A conformal image of the disc, of degree 7

The region is the image of |z| < 1 under f = z + 3z²/8 + z³/4 + 3z⁴/16 + 3z⁵/20 + z⁶/8 + 3z⁷/28. Bound the lowest eigenvalue λ of the continuum −∇² with a hard wall.

Bounds are rounded outwards (lower ones down, upper ones up). Gaps and percentages come from the printed bounds.

Here f′ = 1 + 3z/4 + 3z²/4 + 3z³/4 + 3z⁴/4 + 3z⁵/4 + 3z⁶/4. As (1 − z)f′ = 1 − z/4 − 3z⁷/4 has a positive real part, f is close-to-convex and so one-to-one (Kaplan). Pulled back to the disc, with z = r exp(iθ), the problem is −∇²ψ = λ|f′|²ψ. The area is π(1 + 9/32 + 3/16 + 9/64 + 9/80 + 3/32 + 9/112) ≤ 1.89599π, so with j = 2.4048255…, Faber–Krahn gives λ ≥ j²/1.89599 ≥ 3.050. The trial state 1 − r² gives λ ≤ 1/(1/6 + 3/128 + 3/320 + 3/640 + 3/1120 + 3/1792 + 1/896) ≤ 4.771. The torsion function solves −∇²w₁ = |f′|² term by term:

source | term of w₁ | ∫source×w₁/π
1 | (1 − r²)/4 | 91/512
9r²/16 | 9(1 − r⁴)/256 | 0.03525
9r⁴/16 | (1 − r⁶)/64 | 0.01829
9r⁶/16 | 9(1 − r⁸)/1024 | 0.01126
9r⁸/16 | 9(1 − r¹⁰)/1600 | 0.00766
9r¹⁰/16 | (1 − r¹²)/256 | 0.00556
9r¹²/16 | 9(1 − r¹⁴)/3136 | 0.00422
3r/2 × cos θ | 3(r − r³)/16 × cos θ | 93/2048
9r³/8 × cos θ | 3(r − r⁵)/64 × cos θ | 147/8192
9r⁵/8 × cos θ | 3(r − r⁷)/128 × cos θ | 0.01117
9r⁷/8 × cos θ | 9(r − r⁹)/640 × cos θ | 0.00765
9r⁹/8 × cos θ | 3(r − r¹¹)/320 × cos θ | 0.00558
9r¹¹/8 × cos θ | 3(r − r¹³)/448 × cos θ | 0.00426
3r²/2 × cos 2θ | (r² − r⁴)/8 × cos 2θ | 17/1024
9r⁴/8 × cos 2θ | 9(r² − r⁶)/256 × cos 2θ | 0.00775
9r⁶/8 × cos 2θ | 3(r² − r⁸)/160 × cos 2θ | 0.00530
9r⁸/8 × cos 2θ | 3(r² − r¹⁰)/256 × cos 2θ | 0.00387
9r¹⁰/8 × cos 2θ | 9(r² − r¹²)/1120 × cos 2θ | 0.00295
3r³/2 × cos 3θ | 3(r³ − r⁵)/32 × cos 3θ | 0.00747
9r⁵/8 × cos 3θ | 9(r³ − r⁷)/320 × cos 3θ | 0.00382
9r⁷/8 × cos 3θ | (r³ − r⁹)/64 × cos 3θ | 0.00278
9r⁹/8 × cos 3θ | 9(r³ − r¹¹)/896 × cos 3θ | 0.00211
3r⁴/2 × cos 4θ | 3(r⁴ − r⁶)/40 × cos 4θ | 0.00363
9r⁶/8 × cos 4θ | 3(r⁴ − r⁸)/128 × cos 4θ | 0.00197
9r⁸/8 × cos 4θ | 3(r⁴ − r¹⁰)/224 × cos 4θ | 0.00149
3r⁵/2 × cos 5θ | (r⁵ − r⁷)/16 × cos 5θ | 0.00174
9r⁷/8 × cos 5θ | 9(r⁵ − r⁹)/448 × cos 5θ | 0.00099
3r⁶/2 × cos 6θ | 3(r⁶ − r⁸)/56 × cos 6θ | 0.00072

The last column adds up to m₁ ≤ 0.41519. The disc with the same torsional rigidity πm₁ has a lower level (Kohler-Jobin), so λ ≥ j²/√(8m₁) ≥ 3.1732. Iterate −∇²wₙ₊₁ = |f′|²wₙ exactly, with mₙ = ∫|f′|²wₙ/π and m₀ = area/π. Then wₙ has the energy m₂ₙ₋₁/m₂ₙ, an upper bound, and the variance m₂ₙ₋₂/m₂ₙ − (m₂ₙ₋₁/m₂ₙ)². From below, Payne–Rayner's (∫ψ)² ≥ (4π/λ)∫ψ² gives λ²ⁿ⁺¹ ≥ 4/m₂ₙ, and Temple can use λ₂ ≥ 6.1, twice Faber–Krahn's bound (Krahn–Szegő).

n | m₂ₙ₋₁ | m₂ₙ | variance | Payne–Rayner | Temple | upper | Temple's gap/upper | time so far
1 | 0.415188 | 0.123108 | 4.027 | 3.1909 | 1.896 | 3.373 | 44% | 5 ms
2 | 0.0377536 | 0.0116450 | 0.061 | 3.2150 | 3.220 | 3.2421 | 0.68% | 30 ms
3 | 0.00359592 | 0.00111067 | 0.0025 | 3.2215 | 3.23674 | 3.23762 | 0.027% | 0.1 s

The best mixtures of the first two, three and four iterates put λ in [3.227, 3.239], [3.237339, 3.237400] and [3.237385, 3.237387]. Against the last upper bound, Faber–Krahn is 5.8% too low, and Kohler-Jobin 2.0%.